Bounds on LiH₅⁶⁺ (centred trigonal bipyramid, R = 1.5 bohr) carried over from other molecules

Two electrons move in the continuum around fixed nuclei: H(2) and H(3) are the poles of a trigonal bipyramid and Li, H(4) and H(5) its equator, all at a distance R from H(1) at its centre, where R = 1.5. In atomic units Ĥ = h₁ + h₂ + 1/r₁₂, with h = −∇²/2 − 1/r_H(1) − 1/r_H(2) − 1/r_H(3) − 3/r_Li − 1/r_H(4) − 1/r_H(5). Energies omit the nuclear repulsion, 4·1/1.5 + 3/1.5 + 4·1/2.1213 + 2·3/2.1213 + 1/2.5981 + 2·3/2.5981 + 1/3 ≈ 12.408. The point group is C2v, with H(1) at (0, 0, −0.38), H(2) at (0, 1.50, −0.38), Li at (0, 0, 1.13) and H(4) at (1.30, 0, −1.13) and the others placed by symmetry. How well do certified results for other charges and sizes bound the energy E of its lowest singlet and triplet, with no new integral?

Bounds are rounded outwards (lower ones down, upper ones up), with L/κ and its weighted sum rounded down and the cost of missing charge up. Percentages come from the printed numbers.

Let another molecule have the certified lower bound L, and fit on some of these centres when enlarged κ times. Scaling gives κT − ΣZ/r + 1/r₁₂ ≥ L/κ with its charges Z, where T is the kinetic energy. Averaging over equivalent placings shares those charges out. From a library of solved molecules of comparable charge and size, a linear program picks some, with weights w that use no more repulsion than Ĥ has (Σw ≤ 1), and leave a share t = 1 − Σwκ ≥ 0 of T. If charges totalling z are missing once w is rounded down, they and tT are bounded like a hydrogenic atom, which costs z²/t for singlets and 5z²/(8t) for triplets. Then E is at least Σ wL/κ less that cost. Each row names a molecule, its charges and the centres that it is put on, and κ is the first two centres' distance here over that in the molecule (rounded up if irrational).

singlets of diatomics | L | κ | Z at H(1) | Z at H(2) | Z at Li | Z at H(4) | L/κ | w
Li₂⁴⁺ (3, 3) on H(1), H(2) | −11.539 | 1.5/2 = 0.75 | 3 | 1.5 | 0 | 0 | −15.386 | 0.17
Li₂⁴⁺ (3, 3) on H(2), Li | −10.670 | 2.12132/3 ≈ 0.70711 | 0 | 1.5 | 3 | 0 | −15.090 | 0.327
Be₂⁶⁺ (4, 4) on H(2), Li | −18.805 | 2.12132/2.5 ≈ 0.84853 | 0 | 2 | 4 | 0 | −22.162 | 0.004
B₂⁸⁺ (5, 5) on H(1), H(2) | −32.327 | 1.5/1.25 = 1.2 | 5 | 2.5 | 0 | 0 | −26.940 | 0.097
B₂⁸⁺ (5, 5) on Li, H(4) | −29.508 | 2.598076/2 ≈ 1.29904 | 0 | 0 | 5 | 2.5 | −22.716 | 0.4
weighted sum |  | 0.99813509 | 0.995 | 0.996 | 2.997 | 1 | −19.3383 | 0.998

With z = 0.005 + 2·0.004 + 0.003 and t = 0.00186491, E ≥ −19.3383 − 0.1373 = −19.4756.

singlets of up to four centres | L | κ | Z at H(1) | Z at H(2) | Z at Li | Z at H(4) | L/κ | w
LiHe₂⁵⁺ (3, 2, 2) on Li, H(1), H(4) | −10.540 | 1.5/2 = 0.75 | 2 | 0 | 3 | 1 | −14.054 | 0.333
LiHe₂⁵⁺ (2, 3, 2) on H(2), Li, H(3) | −11.355 | 2.12132/2 ≈ 1.06067 | 0 | 2 | 3 | 0 | −10.706 | 0.163
Be₃¹⁰⁺ (4, 4, 4) on H(2), Li, H(3) | −27.909 | 2.12132/1.25 ≈ 1.69706 | 0 | 4 | 4 | 0 | −16.446 | 0.163
NC¹¹⁺ (7, 6) on Li, H(2) | −56.939 | 2.12132/1 ≈ 2.12133 | 0 | 3 | 7 | 0 | −26.842 | 0.007
He₃H⁵⁺ (1, 2, 2, 2) on H(1), Li, H(4), H(5) | −6.476 | 1.5/2.5 = 0.6 | 1 | 0 | 2 | 2 | −10.794 | 0.191
LiHe₂H⁶⁺ (1, 3, 2, 2) on H(1), Li, H(4), H(5) | −12.901 | 1.5/1.25 = 1.2 | 1 | 0 | 3 | 2 | −10.751 | 0.141
weighted sum |  | 0.9979093 | 0.998 | 0.999 | 2.994 | 0.997 | −12.8712 | 0.998

With z = 0.002 + 2·0.001 + 0.006 + 2·0.003 and t = 0.0020907, E ≥ −12.8712 − 0.1225 = −12.9937.

singlets of up to six centres | L | κ | Z at H(1) | Z at H(2) | Z at Li | Z at H(4) | L/κ | w
LiHe₂⁵⁺ (3, 2, 2) on Li, H(1), H(4) | −10.540 | 1.5/2 = 0.75 | 2 | 0 | 3 | 1 | −14.054 | 0.151
Be₂Li⁹⁺ (4, 3, 4) on Li, H(1), H(4) | −24.262 | 1.5/1.25 = 1.2 | 3 | 0 | 4 | 2 | −20.219 | 0.011
HeH₅⁵⁺ (1, 1, 1, 2, 1, 1) on H(1), H(2), H(3), Li, H(4), H(5) | −6.910 | 1.5/2 = 0.75 | 1 | 1 | 2 | 1 | −9.214 | 0.662
CB⁹⁺ (6, 5) on Li, H(4) | −40.480 | 2.598076/1.25 ≈ 2.07847 | 0 | 0 | 6 | 2.5 | −19.476 | 0.044
NC¹¹⁺ (7, 6) on Li, H(2) | −56.939 | 2.12132/1 ≈ 2.12133 | 0 | 3 | 7 | 0 | −26.842 | 0.112
NC¹¹⁺ (7, 6) on Li, H(4) | −56.939 | 2.598076/1 ≈ 2.59808 | 0 | 0 | 7 | 3 | −21.916 | 0.016
weighted sum |  | 0.99356092 | 0.997 | 0.998 | 2.981 | 0.993 | −12.6582 | 0.996

With z = 0.003 + 2·0.002 + 0.019 + 2·0.007 and t = 0.00643908, E ≥ −12.6582 − 0.2485 = −12.9067. From above, the library's best singlet trial function for this shape, that of HeH₅⁵⁺ (1, 1, 1, 2, 1, 1) on H(1), H(2), H(3), Li, H(4), H(5), with κ = 0.75, has T ≤ 2.447, 1/r₁₂ ≤ 0.619 and Σ1/r ≥ 1.597 at H(1), 0.861 at H(2)/H(3), 2.566 at Li and 0.760 at H(4)/H(5), so E ≤ 2.447/0.75² + (0.619 − 1.597 − 2·0.861 − 3·2.566 − 2·0.760)/0.75 ≤ −11.540.

triplets of diatomics | L | κ | Z at H(1) | Z at H(2) | Z at Li | Z at H(4) | L/κ | w
Li₂⁴⁺ (3, 3) on H(1), H(2) | −11.508 | 1.5/2 = 0.75 | 3 | 1.5 | 0 | 0 | −15.344 | 0.168
Li₂⁴⁺ (3, 3) on H(2), Li | −10.670 | 2.12132/3 ≈ 0.70711 | 0 | 1.5 | 3 | 0 | −15.090 | 0.335
B₂⁸⁺ (5, 5) on H(1), H(2) | −32.235 | 1.5/1.25 = 1.2 | 5 | 2.5 | 0 | 0 | −26.863 | 0.091
B₂⁸⁺ (5, 5) on Li, H(4) | −29.508 | 2.598076/2 ≈ 1.29904 | 0 | 0 | 5 | 2.5 | −22.716 | 0.398
NC¹¹⁺ (7, 6) on H(1), H(2) | −54.574 | 1.5/1 = 1.5 | 7 | 3 | 0 | 0 | −36.383 | 0.005
weighted sum |  | 0.99659977 | 0.994 | 0.997 | 2.995 | 0.995 | −19.3004 | 0.997

With z = 0.006 + 2·0.003 + 0.005 + 2·0.005 and t = 0.00340023, E ≥ −19.3004 − 0.1340 = −19.4344.

triplets of up to four centres | L | κ | Z at H(1) | Z at H(2) | Z at Li | Z at H(4) | L/κ | w
BHe₂⁷⁺ (2, 5, 2) on H(2), Li, H(3) | −21.176 | 2.12132/1.5 ≈ 1.41422 | 0 | 2 | 5 | 0 | −14.974 | 0.239
He₃H⁵⁺ (1, 2, 2, 2) on H(1), Li, H(4), H(5) | −6.463 | 1.5/2.5 = 0.6 | 1 | 0 | 2 | 2 | −10.772 | 0.239
LiHe₂H⁶⁺ (1, 3, 2, 2) on H(1), Li, H(4), H(5) | −12.265 | 1.5/1.25 = 1.2 | 1 | 0 | 3 | 2 | −10.221 | 0.021
He₄⁶⁺ (2, 2, 2, 2) on H(1), Li, H(4), H(5) | −8.758 | 1.5/2 = 0.75 | 2 | 0 | 2 | 2 | −11.678 | 0.239
LiHe₂H⁶⁺ (1, 2, 2, 3) on H(1), H(2), H(3), Li | −12.626 | 1.5/1.25 = 1.2 | 1 | 2 | 3 | 0 | −10.522 | 0.26
weighted sum |  | 0.99784858 | 0.998 | 0.998 | 2.994 | 0.998 | −11.8947 | 0.998

With z = 0.002 + 2·0.002 + 0.006 + 2·0.002 and t = 0.00215142, E ≥ −11.8947 − 0.0744 = −11.9691.

triplets of up to six centres | L | κ | Z at H(1) | Z at H(2) | Z at Li | Z at H(4) | L/κ | w
HeH₅⁵⁺ (1, 1, 1, 2, 1, 1) on H(1), H(2), H(3), Li, H(4), H(5) | −6.694 | 1.5/2 = 0.75 | 1 | 1 | 2 | 1 | −8.926 | 1
weighted sum |  | 0.75 | 1 | 1 | 2 | 1 | −8.9260 | 1

With z = 1 and t = 0.25, E ≥ −8.9260 − 2.5000 = −11.4260. From above, the library's best triplet trial function for this shape, that of HeH₅⁵⁺ (1, 1, 1, 2, 1, 1) on H(1), H(2), H(3), Li, H(4), H(5), with κ = 0.75, has T ≤ 2.843, 1/r₁₂ ≤ 0.432 and Σ1/r ≥ 1.645 at H(1), 0.875 at H(2)/H(3), 2.456 at Li and 0.829 at H(4)/H(5), so E ≤ 2.843/0.75² + (0.432 − 1.645 − 2·0.875 − 3·2.456 − 2·0.829)/0.75 ≤ −10.931.

Solving this system directly shows the losses. In brackets is each bound's distance from the direct upper bound, relative to the ionization energy (the ion's ground energy, from a separate trial function, less this level's upper bound: −6.915 + 12.176 = 5.261 for ¹A₁, −6.915 + 11.040 = 4.125 for ³A₁):

spin | direct enclosure | direct, without electron repulsion | carried lower bounds | carried upper bound
singlet | [−12.177269, −12.176981] | −13.840 (32%) | −19.4756 (139%), −12.9937 (16%), −12.9067 (14%) | −11.540 (12%)
triplet | [−11.041296, −11.040527] | −11.661 (15%) | −19.4344 (203%), −11.9691 (23%), −11.4260 (9.3%) | −10.931 (2.7%)

The carried bounds alone put the triplet at least 0.1140 above the singlet.